Lower bounds from smaller clusters, for charges (−1, +2, +2, −2) of masses (3, 2, 1, 1) in a plane

Four point charges move in a continuous plane, with H = Σ pᵢ²/2mᵢ + Σᵢ<ⱼ qᵢqⱼ/rᵢⱼ and ħ = 1. Particles 1 to 4 have charges −1, +2, +2, −2 and masses 3, 2, 1, 1. E is the bottom of the spectrum, at zero total momentum. Labels such as 12 name groups of particles. Bound E by splitting H.

Bounds are rounded outwards (lower ones down, upper ones up). Gaps, and percentages of them, come from the printed numbers.

If H is split into pieces, E is at least the sum of their ground energies. An attraction −g/r with kinetic energy νk²/2, where the momentum k is conjugate to the separation, has the ground energy −2g²/ν. An isolated pair has ν = 1/mᵢ + 1/mⱼ:
attracting pairs | g | ν | energy alone
12 | 2 | 5/6 | −9.6
13 | 2 | 4/3 | −6
24 | 4 | 1.5 | −64/3
34 | 4 | 2 | −16

Drop the repulsions (14, 23) and divide each particle's kinetic energy equally among its attractions. Rounded down, the pairs get ν₁₂ = 5/12; ν₁₃ = 2/3; ν₂₄ = 0.75; ν₃₄ = 1, so E ≥ −2[4/(5/12) + 4/(2/3) + 16/0.75 + 16/1] ≥ −105.867. Better, particle 1 gives 0.63 to 12 and 0.37 to 13; 2 gives 0.52 to 12 and 0.48 to 24; 3 gives 0.35 to 13 and 0.65 to 34; 4 gives 0.71 to 24 and 0.29 to 34. Then ν₁₂ = 0.47; ν₁₃ = 0.4733; ν₂₄ = 0.95; ν₃₄ = 0.94, and E ≥ −2[4/0.47 + 4/0.4733 + 16/0.95 + 16/0.94] ≥ −101.651.

At zero total momentum p₁ can be eliminated, and any combination Σcₙpₙ with cⱼ − cᵢ = 1 (and c₁ = 0) is conjugate to the separation of i and j. A semidefinite program picks
k₁₂ = p₂ + 0.467p₃ + 0.664p₄, ν₁₂ = 0.606
k₁₃ = 0.318p₂ + p₃ + 0.464p₄, ν₁₃ = 0.734
k₂₄ = −0.318p₂ + 0.203p₃ + 0.682p₄, ν₂₄ = 1.245
k₃₄ = 0.132p₂ − 0.529p₃ + 0.471p₄, ν₃₄ = 1.479
To three decimals, Σνk² is 0.832p₂² + 1.331p₃² + 1.332p₄² + 0.666p₂·p₃ + 0.665p₂·p₄ + 0.665p₃·p₄, and twice the kinetic energy is 0.833p₂² + 1.333p₃² + 1.333p₄² + 0.667p₂·p₃ + 0.667p₂·p₄ + 0.667p₃·p₄. Unrounded, the latter minus the former is positive semidefinite. So E ≥ −2[4/0.606 + 4/0.734 + 16/1.245 + 16/1.479] ≥ −71.440.

A triple can also keep part of a repulsion. Each takes a positive part of the kinetic form, which fixes its three ν (rounded here, with their shares of the isolated values; the rest of each is spent in triples that lack that pair). Its energy is at least inf (hφ)/φ for its Hamiltonian h and any φ > 0 (Barta). Here log φ is a polynomial of 255 terms in compactified distances, and Bernstein expansions verify the infimum. With optimized shares:
123: potential −0.64/r₁₂ − 1.26/r₁₃ + 0.88/r₂₃, with ν₁₂ = 0.2600 (31%), ν₁₃ = 0.6371 (48%), ν₂₃ = 0.1597 (11%). Its pair 13 alone would have −4.984, and the triple is above −5.0795.
124: potential −1.36/r₁₂ − 1.6/r₂₄ + 1.52/r₁₄, with ν₁₂ = 0.5157 (62%), ν₂₄ = 0.6079 (41%), ν₁₄ = 0.1525 (11%). Its pair 24 alone would have −8.422, and the triple is above −9.2424.
134: potential −0.74/r₁₃ − 0.6/r₃₄ + 0.48/r₁₄, with ν₁₃ = 0.4376 (33%), ν₃₄ = 0.3571 (18%), ν₁₄ = 0.0390 (2.9%). Its pair 13 alone would have −2.503, and the triple is above −3.6218, by a smaller φ of 71 terms.
234: potential −2.4/r₂₄ − 3.4/r₃₄ + 3.12/r₂₃, with ν₂₄ = 0.8720 (58%), ν₃₄ = 1.5227 (76%), ν₂₃ = 0.4299 (29%). Its pair 34 alone would have −15.18, and the triple is above −16.2260.
So E ≥ −5.0795 − 9.2424 − 3.6218 − 16.2260 ≥ −34.170.

From above, 200 correlated Gaussians give E ≤ −29.646, in ball arithmetic. Relative to that energy:
pieces | E ≥ | gap | seconds
pairs, equal shares | −105.867 | 257% | –
pairs, tuned shares | −101.651 | 243% | –
pairs, mixed momenta | −71.440 | 141% | 0.03
triples | −34.170 | 15% | 330
Thus −34.170 ≤ E ≤ −29.646, from the row for triples. Triples close 89% of the gap that pairs leave.

The rest is uncertified. The triples' own trial energies add up to −33.482, so up to about 15% of their gap comes from bounding them, and the rest from the splitting. With the repulsions dropped, the best triples would give about −68.8. In the Gaussian state the repulsion is 8.30 (14) and 13.7 (23), or 53% of the pairs' gap of 41.794. Each triple's mean in that state exceeds its bound. The last column is the loss, relative to |E|, of the best splitting without that triple and its copies.
triple | mean | excess, over all copies | loss without it
123 | −4.1832 | 0.8963 | 2.6%
124 | −8.0157 | 1.2267 | 10%
134 | −2.6106 | 1.0112 | 1.6%
234 | −14.8367 | 1.3893 | 42%

The relaxations' optimal ⟨1/r⟩, beside the Gaussian state's:
pairs | coupling | pairs' optimum | triples' optimum | Gaussians
12 | −2 | 13.2 | 7.5 | 6.75
13 | −2 | 10.9 | 6.3 | 5.18
14 | +2 | dropped | 3.4 | 4.15
23 | +4 | dropped | 3.1 | 3.43
24 | −4 | 12.9 | 8.3 | 8.65
34 | −4 | 10.8 | 6.3 | 5.71